Two strictly correlated electrons in an exponential dot with a dome-shaped core

In the continuous plane, two electrons have a density ρ that is the sum of a part ∝ √(1 − r²/4) for r < 2, holding 0.25, and a part ∝ exp(−r), holding 1.75. Pairs at distance d repel with w = 1/d − 1/√(d² + 16). V is the least mean repulsion of any plan, a joint distribution of the two positions with density ρ.

Bounds on the repulsion are rounded outwards (lower ones down, upper ones up). Gaps come from the printed numbers.

The distance is at most r₁ + r₂, with equality on opposite sides of the centre. Its mean is therefore at most ∫rρ ≈ 0.25·1.178 + 1.75·2 ≈ 3.795, and as w is falling and convex, V ≥ w(∫rρ) ≥ 0.0821. Convexity also makes it best to match small radii with large ones, since swapping partners brings two distances closer together whenever one pair has both larger radii. With N(r) the mean number within r, the optimal plan has N(r₁) = t and N(r₂) = 2 − t, for t uniform in (0, 1). The two radii meet at r = 1.56.

To bound its energy, cut t into K equal slices. Since w is convex, a pair's mean repulsion in a slice is at least w at its mean distance (Jensen), and at most the chord of w there, drawn across all distances that the positions' ranges allow (w at the least, if they are unbounded). For K = 5, with the chords from unrounded radii:
t | inner radius | outer radius | mean distance | repulsion ≥ | ≤
0 to 0.2 | 0 to 0.530 | 3.72 to ∞ | 0.3392 + 4.933 | 0.0385 | 0.0857
0.2 to 0.4 | 0.530 to 0.810 | 2.81 to 3.72 | 0.674 + 3.22 | 0.0776 | 0.0831
0.4 to 0.6 | 0.810 to 1.06 | 2.25 to 2.81 | 0.9371 + 2.516 | 0.1003 | 0.1043
0.6 to 0.8 | 1.06 to 1.31 | 1.85 to 2.25 | 1.185 + 2.032 | 0.1160 | 0.1192
0.8 to 1 | 1.31 to 1.56 | 1.56 to 1.85 | 1.435 + 1.701 | 0.1221 | 0.1245

Averaging over the slices, with the last upper bound standing for V in gap/V:
K | V ≥ | V ≤ | gap/V | time
1 | 0.0821 | 0.4068 | 353% | <0.01 s
2 | 0.0880 | 0.1607 | 79% | <0.01 s
5 | 0.09090 | 0.10336 | 14% | 0.01 s
20 | 0.09185 | 0.09293 | 1.2% | 0.04 s
100 | 0.091969 | 0.092045 | 0.083% | 0.2 s
500 | 0.0919780 | 0.0919845 | 0.0071% | 0.9 s

The dual certificate is the Kantorovich potential u, with u′(r) = w′(r + f), where f is the partner's radius, and u(∞) = 0. Then u(r₁) + u(r₂) − w(d) is greatest on the plan, where it equals 0.2706, so V = ∫ρu − 0.2706. Uncertified values:
r | N(r) | f | w(r + f) | u(r) | u(f)
0.1 | 0.009 | 7.38 | 0.0158 | 0.2703 | 0.0161
0.24 | 0.048 | 5.452 | 0.0319 | 0.2689 | 0.0336
0.45 | 0.151 | 4.076 | 0.0554 | 0.2645 | 0.0614
0.68 | 0.303 | 3.187 | 0.0789 | 0.2561 | 0.0933
0.87 | 0.446 | 2.665 | 0.0956 | 0.2465 | 0.1196
1.1 | 0.631 | 2.175 | 0.1119 | 0.2319 | 0.1505
1.2 | 0.712 | 1.996 | 0.1176 | 0.2247 | 0.1634
1.4 | 0.873 | 1.738 | 0.1220 | 0.2095 | 0.1831
1.6 | 1.027 | 1.528 | 0.1228 | 0.1938 | 0.1995
2 | 1.289 | 1.1977 | 0.1175 | 0.1631 | 0.2249
2.8 | 1.596 | 0.816 | 0.0911 | 0.1122 | 0.2495
4.1 | 1.852 | 0.445 | 0.0549 | 0.0608 | 0.2647